The mixture A₃B₃C₂ in a three-dimensional trap, with Coulomb forces

Three bosons A of mass 3, three bosons B of mass 3 and two bosons C of mass 2 move in ℝ³, each with p²/2m + ½mx² (ħ = ω = 1). A pair at distance r has V = 0.1/r for AA, V = 0.2/r for AB, V = 0.1/r for AC, V = 0.4/r for BB, V = 0.2/r for BC and V = 0.1/r for CC. E is the ground-state energy.

Bounds, including those on the pairs' levels, are rounded outwards (lower ones down, upper ones up). The gap and percentages come from the printed numbers.

The total mass is 9 + 9 + 4 = 22. Post's identity makes H − 3/2 a sum of pair terms ½wp² + ½kr² + V, with k = mm′/22 and w = (m + m′)²/(22mm′). Bazley's projection certifies their levels.
pair | number | k | w | √(wk) | first order | level ≥
AA | 3 | 9/22 | 2/11 | 0.2727 | 0.4091 + 0.1382 | 0.5394
AB | 9 | 9/22 | 2/11 | 0.2727 | 0.4091 + 0.2764 | 0.6567
AC | 6 | 3/11 | 25/132 | 0.22727 | 0.3409 + 0.1236 | 0.4570
BB | 3 | 9/22 | 2/11 | 0.2727 | 0.4091 + 0.5528 | 0.8632
BC | 6 | 3/11 | 25/132 | 0.22727 | 0.3409 + 0.2472 | 0.5608
CC | 1 | 2/11 | 2/11 | 0.1818 | 0.2727 + 0.1128 | 0.3778
So E ≥ 1.5 + 3 × 0.5394 + 9 × 0.6567 + 6 × 0.4570 + 3 × 0.8632 + 6 × 0.5608 + 0.3778 = 18.1027.

The internal kinetic energy of A₃, B₃ and C₂ can be reshared, since any normalized mix of pᵢ − P/N, pⱼ − P′/N′ and two species' relative momentum is conjugate to r, with P and P′ their total momenta. A share s from N bosons of total mass M gives like pairs w = 4s/M, and n unlike pairs √w = Σ√(s(N − 1)²/Mn) + √((M + M′)²/22MM′n). A gives 0.45 (was 9/22) to AA, 0.36 (was 9/22) to AB and 0.19 (was 2/11) to AC; B gives 0.45 (was 9/22) to AB, 0.35 (was 9/22) to BB and 0.2 (was 2/11) to BC; C gives 0.45 (was 9/22) to AC, 0.36 (was 9/22) to BC and 0.19 (was 2/11) to CC (1.3 s to optimize).
pair | w, rounded down | √(wk) | first order | level ≥
AA | 0.45 × 4/9 ≥ 0.20000 | 0.28604 | 0.4291 + 0.1349 | 0.5568
AB | [√(0.36 × 4/81) + √(0.45 × 4/81) + √(2/99)]² ≥ 0.18023 | 0.2715 | 0.4073 + 0.2770 | 0.6552
AC | [√(0.19 × 2/27) + √(0.45 × 1/24) + √(169/4752)]² ≥ 0.19726 | 0.2319 | 0.3479 + 0.1224 | 0.4630
BB | 0.35 × 4/9 ≥ 0.15555 | 0.25226 | 0.3784 + 0.5748 | 0.8419
BC | [√(0.2 × 2/27) + √(0.36 × 1/24) + √(169/4752)]² ≥ 0.18729 | 0.2260 | 0.3390 + 0.2479 | 0.5593
CC | 0.19 × 1 ≥ 0.19000 | 0.18586 | 0.2788 + 0.1116 | 0.3830
Now E ≥ 1.5 + 3 × 0.5568 + 9 × 0.6552 + 6 × 0.4630 + 3 × 0.8419 + 6 × 0.5593 + 0.3830 = 18.1097.

From above take exp(−½Σar²), with a = 0.36 for AA, 0.31 for AB, 0.23 for AC, 0.22 for BB, 0.2 for BC and 0.15 for CC. A pair has ⟨r²⟩ = (3/2)R and ⟨1/r⟩ = 2/√(πR), where R is its resistance in a network of conductances a. Modes within A have stiffness 3 × 0.36 + 3 × 0.31 + 2 × 0.23 = 2.47, within B have stiffness 3 × 0.31 + 3 × 0.22 + 2 × 0.2 = 1.99 and within C have stiffness 3 × 0.23 + 3 × 0.2 + 2 × 0.15 = 1.59. Energies are rounded up.
pair | R | (3/4)a(1/m + 1/m′) | (3/4)kR | ⟨V⟩ | all such pairs
AA | 2/2.47 ≈ 0.8097 | 0.18000 | 0.24844 | 0.12540 | 1.66152
AB | (2/3)/2.47 + (2/3)/1.99 + 1/3.432 ≈ 0.8963 | 0.15500 | 0.27501 | 0.23838 | 6.01551
AC | (2/3)/2.47 + (1/2)/1.59 + 1/2.219 ≈ 1.035 | 0.14375 | 0.21171 | 0.11092 | 2.79828
BB | 2/1.99 ≈ 1.005 | 0.11000 | 0.30836 | 0.45023 | 2.60577
BC | (2/3)/1.99 + (1/2)/1.59 + 1/2.1233 ≈ 1.12044 | 0.12500 | 0.22919 | 0.21321 | 3.40440
CC | 2/1.59 ≈ 1.25786 | 0.11250 | 0.17153 | 0.10061 | 0.38464
With the centre of mass, E ≤ 18.3702.

So 18.1097 ≤ E ≤ 18.3702. The gap 0.2605 is 4.4% of the trial state's Σ|⟨V⟩| = 5.92, and resharing closed 3% of Post's. Gaussians of the unrounded widths overshoot the reshared levels by totals of 0.0069 for AA, 0.0810 for AB, 0.0154 for AC, 0.0983 for BB, 0.0508 for BC and 0.0024 for CC, leaving 0.0057 for the trial state's extra kinetic energy and rounding.

Scaling every V gives:
V for AB | A's share to AB | Post | reshared | upper
0.04/r | 0.39 | 13.340 | 13.341 | 13.357
0.8/r | 0.37 | 31.626 | 31.629 | 33.701